Stark shift of pivalaldehyde at 40 kV/cm

Treat pivalaldehyde (SMILES CC(C)(C)C=O) as a rigid rotor with principal axes a, b and c, ignoring nuclear spin. Its calculated dipole (B3LYP/def2-SVPD) is 2.78 D along the a axis and 0.75 D along the b axis. With no angular momentum about the field, a state is a function of the field's direction n = (x, y, z) in the frame (a, b, c). In GHz, with its rounded rotational constants, a coupling of 0.5034 per D·kV/cm and L = −i n×∇ on the unit sphere,

H = 4.416 L_x² + 2.754 L_y² + 2.717 L_z² − 56x − 15.1y.

Bound its lowest eigenvalue E, and how well 40 kV/cm orients the dipole. All claims are about this model, not about experiment.

Bounds, including derived ones and any figure marked "at least", are rounded outwards (lower ones down, upper ones up), and the field term's minimum is rounded down. Gaps and percentages come from the printed bounds.

The field term alone gives E ≥ −58.0001. To use the kinetic energy, take Barta's bound E ≥ min Hψ/ψ with ψ = exp(k·n). The linear part of this local energy is (5.471k_x − 56)x + (7.133k_y − 15.1)y, when k_z = 0, and the rest is −4.416(n×k)_x² − 2.754(n×k)_y² − 2.717(n×k)_z². Cancelling the linear part, with k ≈ (10.2, 2.12, 0), proves E ≥ −309, worse than before. The better choice k = (2.85, 0.7, 0) has

Hψ/ψ ≈ −40.4077x − 10.1069y − 1.3313x² + 10.8408xy − 22.0688y² − 24.5332z².

Add 24.534(x² + y² + z² − 1), which is zero, and complete the squares:

23.2(x + 0.2336y − 0.8708)² + 1.199(y − 0.2783)² + 0.000795z² − 42.2194.

Done in exact fractions, this gives E ≥ −42.220.

From above, k = (3.13, 0.77, 0) has |⟨n⟩| = coth 2|k| − 1/(2|k|) = 0.8448855, with |k| = 3.223321, and energy (0.8448855/3.223321)(2.7355·3.13² + 3.5665·0.77² − 56·3.13 − 15.1·0.77). Hence E ≤ −41.412.

For a convergent ladder, keep the spherical harmonics up to J, and within the rest replace the field term by its minimum, about −58.0001. That lowers H and leaves only shell J + 1 coupled; higher shells lie above 2.717(J + 2)(J + 3) − 58.0001. At J = 0 the coupled levels solve E = −56²/[3(−52.53 − E)] − 15.1²/[3(−50.87 − E)], the rest of shell 1 lies at −50.83, and the bound is the least of all these.

J | lower | Ritz (upper) | gap/|E| | time
0 | −69 | 0 | 166% | 4 ms
1 | −61 | −30 | 75% | 5 ms
2 | −48.6 | −39.1 | 23% | 5 ms
3 | −42.07 | −41.10 | 2.3% | 5 ms
4 | −41.470 | −41.415 | 0.13% | 7 ms
5 | −41.4445 | −41.4423 | 0.0053% | 7 ms
6 | −41.443727 | −41.443671 | 0.00014% | 9 ms
7 | −41.443711 | −41.443709 | 4.8×10⁻⁶% | 10 ms

So the exponentials miss E by 1.9% from below and 0.077% from above, and the ladder passes them at J = 3 and J = 4. Second-order perturbation theory, −(56²/5.471 + 15.1²/7.133)/3 = −202, is too low by at least 160. Harmonic libration about the field, with quanta 17.75 and 18.24, gives half their sum less 58.0001, or −40.01, too high by at least 1.4. Taken alone, the dipole along a gives [−39.895, −39.894] and the dipole along b gives [−6.6312, −6.6311]; their sum is too low by at least 5.0.

E is concave in the field, and its slope against the relative field is −√(56² + 15.1²)⟨cos⟩, for the angle between dipole and field. At 39.6 and 40.4 kV/cm it is at least −40.95408 and −41.93381, against at most −41.4437 midway. So (−40.95408 + 41.4437)/0.01 ≤ √(56² + 15.1²)⟨cos⟩ ≤ (−41.4437 + 41.93381)/0.01, and for pivalaldehyde ⟨cos⟩ lies in [0.84417, 0.84502]. The last Ritz state has ⟨n⟩ = (0.82, 0.203, 0), uncertified, for a dipole along (0.966, 0.26, 0). The next eigenvalue of this H, 5.471 above E without a field, lies in [−22.14240, −22.14238] by the last row's matrices, which is 19.3013 to 19.3014 above it.

Gaps and ratios use the printed bounds unless stated. Intermediate decimals and uncertified values are each rounded from full precision. The comparisons with E use the table's best bounds, which are tighter than the worked exponentials'.